Ground-state bootstrap of a tetrahedron of double wells

On the whole of ℝ⁴, with ħ = 1, H = ½(p_x² + p_y² + p_z² + p_w²) + V and
  V = −2(x² + y² + z² + w²) + 0.25(x⁴ + y⁴ + z⁴ + w⁴) + 0.5(x²w² + x²y² + x²z² + y²w² + y²z² + z²w²).
Bound the ground energy E₀ on both sides.

Bounds, including derived ones, are rounded outwards (lower ones down, upper ones up). Widths and percentages come from the printed numbers.

Expanded, V = 0.25x⁴ + 0.5x²y² + 0.5x²z² + 0.5x²w² + 0.25y⁴ + 0.5y²z² + 0.5y²w² + 0.25z⁴ + 0.5z²w² + 0.25w⁴ − 2x² − 2y² − 2z² − 2w². The ground state is invariant under w → −w, z → −z, y → −y, x → −x, (z, w) → (w, z), (y, z) → (z, y) and (x, y) → (y, x). The partial derivatives of V are
  V_x = x³ + xy² + xz² + xw² − 4x
  V_y = x²y + y³ + yz² + yw² − 4y
  V_z = x²z + y²z + z³ + zw² − 4z
  V_w = x²w + y²w + z²w + w³ − 4w
Stationarity, ⟨[H, O]⟩ = 0, gives
  O = xp_x: ⟨p_x²⟩ = ⟨x⁴⟩ + ⟨x²y²⟩ + ⟨x²z²⟩ + ⟨x²w²⟩ − 4⟨x²⟩
So E₀ = ⟨ε⟩, with ε = 0.75x⁴ + 1.5x²y² + 1.5x²z² + 1.5x²w² + 0.75y⁴ + 1.5y²z² + 1.5y²w² + 0.75z⁴ + 1.5z²w² + 0.75w⁴ − 4x² − 4y² − 4z² − 4w².

Every state has ⟨O†O⟩ ≥ 0, and the ground state also has ⟨O†[H, O]⟩ ≥ 0, as O cannot lower its energy. For O = ∂_x + W, with a polynomial W, these are ⟨P⟩ ≥ 0 and ⟨N⟩ ≥ 0, where
  P = xV_x + W² − W_x, N = ½V_xx − 2WV_x + 0.5|∇W|², and likewise in the other variables.

From below:
  O = ∂_x + 0.5x: P₁ = x⁴ + x²y² + x²z² + x²w² − 3.75x² − 0.5
  O = ∂_y + 0.5y: P₂ = x²y² + y⁴ + y²z² + y²w² − 3.75y² − 0.5
  O = ∂_z + 0.5z: P₃ = x²z² + y²z² + z⁴ + z²w² − 3.75z² − 0.5
  O = ∂_w + 0.5w: P₄ = x²w² + y²w² + z²w² + w⁴ − 3.75w² − 0.5
  ε − 0.5P₁ − 0.5P₂ − 0.5P₃ − 0.5P₄ = 0.25x⁴ + 0.5x²y² + 0.5x²z² + 0.5x²w² + 0.25y⁴ + 0.5y²z² + 0.5y²w² + 0.25z⁴ + 0.5z²w² + 0.25w⁴ − 2.125x² − 2.125y² − 2.125z² − 2.125w² + 1
This equals −3.56 + vᵀGv, where the positive pivots of G's Gaussian elimination show that it is a sum of squares:
  v = (x² + y² + z² + w², 1), G = [0.25, −1.0625; −1.0625, 4.56], pivots ≈ 0.25, 0.044
Hence E₀ ≥ −3.56.

From above:
  O = ∂_x + 1.1x: N₅ = −2.2x⁴ − 2.2x²y² − 2.2x²z² − 2.2x²w² + 10.3x² + 0.5y² + 0.5z² + 0.5w² − 1.395
  O = ∂_y + 1.1y: N₆ = −2.2x²y² − 2.2y⁴ − 2.2y²z² − 2.2y²w² + 0.5x² + 10.3y² + 0.5z² + 0.5w² − 1.395
  O = ∂_z + 1.1z: N₇ = −2.2x²z² − 2.2y²z² − 2.2z⁴ − 2.2z²w² + 0.5x² + 0.5y² + 10.3z² + 0.5w² − 1.395
  O = ∂_w + 1.1w: N₈ = −2.2x²w² − 2.2y²w² − 2.2z²w² − 2.2w⁴ + 0.5x² + 0.5y² + 0.5z² + 10.3w² − 1.395
  −ε − 0.344N₅ − 0.344N₆ − 0.344N₇ − 0.344N₈ = 0.0068x⁴ + 0.0136x²y² + 0.0136x²z² + 0.0136x²w² + 0.0068y⁴ + 0.0136y²z² + 0.0136y²w² + 0.0068z⁴ + 0.0136z²w² + 0.0068w⁴ − 0.0592x² − 0.0592y² − 0.0592z² − 0.0592w² + 1.91952
This equals 1.76 + vᵀGv:
  v = (x² + y² + z² + w², 1), G = [0.0068, −0.0296; −0.0296, 0.15952], pivots ≈ 0.0068, 0.031
Hence E₀ ≤ −1.76.

Give weight 1 to x, y, z and w and weight 2 to each momentum. Both conditions, for all O up to a total weight, and stationarity, for products of two such O, form a semidefinite program in the moments. Its least and greatest ⟨H⟩ bound E₀, and its duals are checked exactly. The width between the bounds is relative to the zero-point energy, E₀ − min V ≈ 1.49. The solver failed at weight 4.

constraints | free moments | lower | upper | width | seconds
⟨V⟩ with position moments only | 3 | −4.0001 | none | — | 0.05
weight 2, without ⟨O†[H, O]⟩ ≥ 0 | 3 | −3.52 | none | — | 0.2
weight 2 (19 operators) | 3 | −3.52 | −1.82 | 1.1 | 0.1
weight 3 (55 operators) | 7 | −2.562 | −1.82 | 0.50 | 0.7
weight 5 (316 operators) | 25 | −2.513984 | −2.51365 | 2.2×10⁻⁴ | 4
weight 6 (660 operators) | 44 | −2.51395505 | −2.51395475 | 2.0×10⁻⁷ | 14

Trial states give E₀ ≤ −2.25 (Hartree product) and E₀ ≤ −2.5139525 (26 oscillator states a variable). The bootstrap's upper bound passes the first at weight 5.

The same constraints bound other means. The further columns are uncertified.

mean of | certified at weight 5 | a loose optimum at weight 2, without ⟨O†[H, O]⟩ ≥ 0 | Hartree product state
x² | [0.93509, 0.93525] | 1.056 | 0.85
x²y² | [0.69153, 0.69167] | 0.37 | 0.72
x⁴ | [2.07459, 2.07501] | 3.345 | 1.61
p_x² | [0.40882, 0.40907] | 0.24 | 0.38

The loose optimum has ⟨x⁴⟩/⟨x²⟩² = 3.00, while the true ratio is in [2.371, 2.374]. O = x − 0.05x³ − 0.05xy² − 0.05xz² − 0.05xw² has zero mean, ⟨O[H, O]⟩ ≤ 0.2818 and ⟨O²⟩ ≥ 0.5724, so E₁ − E₀ ≤ 0.493 (diagonalization gives 0.485). A Gaussian with variances 0.74, 0.74, 0.74 and 0.74 gives E₀ ≤ −1.958, above the best upper bound by 37% of the zero-point energy.